Sums of squares for a spin-½ chain with XIX, YZY and X terms

Each site n ∈ ℤ has a spin ½, with Pauli matrices Xₙ, Yₙ, Zₙ, and

H = Σₙ [−XₙXₙ₊₂ − 0.75 YₙZₙ₊₁Yₙ₊₂ + 1.5 Xₙ].

Bound the ground-state energy per site, e, by writing H as a constant plus squares.

Bounds are rounded outwards (lower ones down, upper ones up), but values after ≈ are rounded to the nearest. Gaps come from the printed numbers.

Term by term, e ≥ −3.25. Anticommuting terms do better: (−0.75Y₁Z₂Y₃ + 1.5X₁)² = 2.8125, which leaves −X₁X₃, so e ≥ −√2.8125 − 1 ≥ −2.678.

A square A†A has a nonnegative mean, and a Pauli string's lies in [−1, 1]. Write ≃ for equality once summed over translates.
A = 12 + 8X₃ − 4X₁X₃ − 3Y₂Z₃Y₄ has A†A = 233 − 64X₁ + 192X₃ − 96X₁X₃ − 72Y₂Z₃Y₄ ≃ 233 + 128X₁ − 96X₁X₃ − 72Y₁Z₂Y₃.
The summand of H is then ≃ (1/96) A†A − 233/96 + (1/6) X₁, so e ≥ −233/96 − 1/6 = −83/32 ≈ −2.5938.

A better choice:
B = 3 + 3X₂ + 2X₂X₃ − 2X₂X₄ − Y₁Z₂Y₃ has B†B = 27 + 18X₂ + 12X₃ − 12X₄ + 12X₂X₃ − 8X₃X₄ − 12X₂X₄ − 4Y₁Y₂Z₃ − 6Y₁Z₂Y₃ ≃ 27 + 18X₁ + 4X₁X₂ − 12X₁X₃ − 4Y₁Y₂Z₃ − 6Y₁Z₂Y₃.
C = 1 − X₂X₃ + Y₁Y₂Z₃ − Y₁Z₂Y₃ has C†C = 4 − 4X₂X₃ + 4Y₁Y₂Z₃ − 4Y₁Z₂Y₃ ≃ 4 − 4X₁X₂ + 4Y₁Y₂Z₃ − 4Y₁Z₂Y₃.
The summand of H is then ≃ 0.075 B†B + 0.075 C†C − 2.325 + 0.15 X₁ − 0.1 X₁X₃, so e ≥ −2.325 − 0.15 − 0.1 = −2.575.

A better choice:
D = 7X₂ + 7X₁X₃ + 2iY₁Y₂Y₃ + iZ₁Y₂Z₃ has D†D = 103 − 4X₁X₃ + 98X₁X₂X₃ − 28Y₁Z₂Y₃ − 14Z₁Z₂Z₃.
E = 9 + 10X₂ + 2X₃ + 12X₂X₃ − 9X₂X₄ − 3Y₁Y₂Z₃ − iZ₂Y₃Z₄ has E†E = 420 + 228X₂ + 276X₃ − 180X₄ + 256X₂X₃ − 216X₃X₄ − 162X₂X₄ − 54Y₁Y₂Z₃ − 72Y₁Z₂Y₃ − 36X₂X₃X₄ − 20Y₂Y₃Z₄ + 4Z₂Z₃Z₄ ≃ 420 + 324X₁ + 40X₁X₂ − 162X₁X₃ − 36X₁X₂X₃ − 74Y₁Y₂Z₃ − 72Y₁Z₂Y₃ + 4Z₁Z₂Z₃.
F = 12 + 6X₂ + X₃ − 5X₂X₄ + 5Y₁Y₂Z₃ − 7Y₁Z₂Y₃ − iZ₂Y₃Z₄ has F†F = 281 + 144X₂ + 24X₃ − 60X₄ − 58X₂X₃ − 120X₂X₄ + 120Y₁Y₂Z₃ − 168Y₁Z₂Y₃ − 10X₂X₃X₄ − 12Y₂Y₃Z₄ + 2Z₂Z₃Z₄ ≃ 281 + 108X₁ − 58X₁X₂ − 120X₁X₃ − 10X₁X₂X₃ + 108Y₁Y₂Z₃ − 168Y₁Z₂Y₃ + 2Z₁Z₂Z₃.
The summand of H is then ≃ 0.0016 D†D + 0.00377 E†E + 0.00258 F†F − 2.47318 − 0.00012 X₁ − 0.00116 X₁X₂ − 0.07326 X₁X₃ + 0.00472 X₁X₂X₃ + 0.00034 Y₁Y₂Z₃ − 0.00032 Y₁Z₂Y₃ + 0.00216 Z₁Z₂Z₃, so e ≥ −2.55526, after subtracting the sizes of the leftover strings.

Matrix-product states of bond dimension χ give e ≤ −2.516 (χ = 2), −2.533312 (χ = 4) and −2.533325 (χ = 8 to 32). From its unrounded means, the best has ⟨D†D⟩ = 0.96, ⟨E†E⟩ = 2.37 and ⟨F†F⟩ = 2.85. With their weights these contribute 0.0015 + 0.0089 + 0.0074 = 0.0178 to its excess of about 0.0219 over −2.55526, and the leftover strings the rest. The best product state found has −2.500000, which puts the correlation energy at about 0.033325. Gaps to −2.533325 below are fractions of that.

A semidefinite program finds the best squares built from all strings, of limited length, in a window of sites, with leftover terms of H bounded by their size:

most factors | most sites spanned | window | strings | e ≥ | gap | time
1 | 1 | 4 | 13 | −3.25 | 22× | 0.02 s
1 | 1 | 12 | 37 | −3.25 | 22× | 0.01 s
2 | 2 | 4 | 40 | −2.551 | 53% | 0.02 s
2 | 2 | 10 | 112 | −2.5374 | 12% | 0.04 s
2 | 3 | 6 | 100 | −2.53425 | 2.8% | 0.04 s
3 | 3 | 4 | 112 | −2.546 | 38% | 0.03 s
3 | 3 | 6 | 208 | −2.53419 | 2.6% | 0.1 s
2 | 3 | 10 | 184 | −2.53361 | 0.86% | 0.2 s
3 | 3 | 8 | 304 | −2.533377 | 0.16% | 0.6 s
3 | 3 | 12 | 496 | −2.533356 | 0.093% | 5 s
3 | 4 | 6 | 397 | −2.53419 | 2.6% | 0.6 s
4 | 4 | 6 | 640 | −2.53419 | 2.6% | 3 s

So −2.533356 ≤ e ≤ −2.533325. The lower bound comes from the row (3, 3, 12), by a separate certificate that is not printed. The row (2, 3, 10) falls from −2.53361 to −2.53451 when the squares may not use Yₙ anywhere, −2.5345 without Zₙ, −2.53396 without YₙYₙ₊₁, −2.53387 without ZₙYₙ₊₁, −2.53387 without YₙZₙ₊₁, −2.53383 without ZₙZₙ₊₁, −2.53366 without XₙYₙ₊₁ and −2.53366 without YₙXₙ₊₁. Other strings, which it uses no more than these, were not tested.

uncertified mean | best row's optimum | trial state
XₙXₙ₊₂ | 0.984 | 0.984
YₙZₙ₊₁Yₙ₊₂ | 0.090 | 0.090
Xₙ | −0.988 | −0.988
XₙXₙ₊₁ | 0.992 | 0.992
XₙXₙ₊₁Xₙ₊₂ | −0.988 | −0.988
YₙYₙ₊₁Zₙ₊₂ | 0.088 | 0.088
ZₙZₙ₊₁Zₙ₊₂ | −0.087 | −0.087